The mixture A₄B₂C in a one-dimensional trap, with contact forces

Four bosons A of mass 1, two bosons B of mass 1 and one particle C of mass 1 move in ℝ, each with p²/2m + ½mx² (ħ = ω = 1). A pair at distance r has V = 0 for AA, V = 0.5δ(r) for AB, V = 0.5δ(r) for AC, V = −0.25δ(r) for BB and V = −δ(r) for BC. E is the ground-state energy.

Bounds, including those on the pairs' levels, are rounded outwards (lower ones down, upper ones up). The gap and percentages come from the printed numbers.

The total mass is 4 + 2 + 1 = 7. Post's identity makes H − 1/2 a sum of pair terms ½wp² + ½kr² + V, with k = mm′/7 and w = (m + m′)²/(7mm′). For gδ(r) the lowest level is η√(wk), where 2Γ(¾ − η/2)/Γ(¼ − η/2) = −γ and γ = g/(w³k)^¼.
pair | number | k | w | √(wk) | γ | η | level ≥
AA | 6 | 1/7 | 4/7 | 0.2857 | 0 | 0.5000 | 0.1428
AB | 8 | 1/7 | 4/7 | 0.2857 | 1.2374 | 0.9503 | 0.2715
AC | 4 | 1/7 | 4/7 | 0.2857 | 1.2374 | 0.9503 | 0.2715
BB | 1 | 1/7 | 4/7 | 0.2857 | −0.6187 | 0.0528 | 0.0150
BC | 2 | 1/7 | 4/7 | 0.2857 | −2.4749 | −3.0233 | −0.8638
So E ≥ 0.5 + 6 × 0.1428 + 8 × 0.2715 + 4 × 0.2715 + 0.0150 − 2 × 0.8638 = 2.9022.

The internal kinetic energy of A₄ and B₂ can be reshared, since any normalized mix of pᵢ − P/N, pⱼ − P′/N′ and two species' relative momentum is conjugate to r, with P and P′ their total momenta. A share s from N bosons of total mass M gives like pairs w = 4s/M, and n unlike pairs √w = Σ√(s(N − 1)²/Mn) + √((M + M′)²/7MM′n). A gives 0.51 (was 4/7) to AA, 0.34 (was 2/7) to AB and 0.15 (was 1/7) to AC; B gives 0.1 (was 4/7) to AB, 0.2 (was 2/7) to BB and 0.7 (was 1/7) to BC (40 ms to optimize).
pair | w, rounded down | √(wk) | γ | η | level ≥
AA | 0.51 × 1 ≥ 0.51000 | 0.2699 | 0 | 0.5000 | 0.1349
AB | [√(0.34 × 9/32) + √(0.1 × 1/16) + √(9/112)]² ≥ 0.45126 | 0.2539 | 1.477 | 0.9996 | 0.2537
AC | [√(0.15 × 9/16) + √(25/112)]² ≥ 0.58206 | 0.2884 | 1.2204 | 0.9465 | 0.2729
BB | 0.2 × 2 ≥ 0.40000 | 0.2390 | −0.80848 | −0.1308 | −0.0313
BC | [√(0.7 × 1/4) + √(9/28)]² ≥ 0.97077 | 0.37240 | −1.66317 | −1.30453 | −0.4859
Now E ≥ 0.5 + 6 × 0.1349 + 8 × 0.2537 + 4 × 0.2729 − 0.0313 − 2 × 0.4859 = 3.4275.

From above take exp(−½Σar²), with a = 0.16 for AA, 0.059 for AB, 0.057 for AC, 0.27 for BB and 0.48 for BC. A pair has ⟨r²⟩ = (1/2)R and ⟨δ⟩ = 1/√(πR), where R is its resistance in a network of conductances a. Modes within A have stiffness 4 × 0.16 + 2 × 0.059 + 1 × 0.057 = 0.815 and within B have stiffness 4 × 0.059 + 2 × 0.27 + 1 × 0.48 = 1.256. Energies are rounded up.
pair | R | (1/4)a(1/m + 1/m′) | (1/4)kR | ⟨V⟩ | all such pairs
AA | 2/0.815 ≈ 2.454 | 0.0800 | 0.0877 | 0 | 1.0062
AB | (3/4)/0.815 + (1/2)/1.256 + 1/0.65624 ≈ 2.8422 | 0.0295 | 0.1016 | 0.1674 | 2.3880
AC | (3/4)/0.815 + 1/0.5444 ≈ 2.757 | 0.0285 | 0.0985 | 0.1699 | 1.1876
BB | 2/1.256 ≈ 1.592 | 0.1350 | 0.0569 | −0.1117 | 0.0802
BC | (1/2)/1.256 + 1/1.114 ≈ 1.296 | 0.2400 | 0.0463 | −0.4955 | −0.4184
With the centre of mass, E ≤ 4.7436.

So 3.4275 ≤ E ≤ 4.7436. The gap 1.3161 is 42% of the trial state's Σ|⟨V⟩| = 3.12, and resharing closed 29% of Post's. Gaussians of the unrounded widths overshoot the reshared levels by totals of 0.0285 for AA, 0.4400 for AB, 0.1931 for AC, 0.0393 for BB and 0.4479 for BC, leaving 0.1673 for the trial state's extra kinetic energy and rounding. Whether E is above the free 3.5 stays open.

Changing only AB gives:
V for AB | A's share to AB | Post | reshared | upper
−0.5δ(r) | 0.743 | −0.743 | −0.030 | 1.490
0.25δ(r) | 0.26 | 2.505 | 3.065 | 4.044
δ(r) | 0.47 | 3.337 | 3.833 | 5.982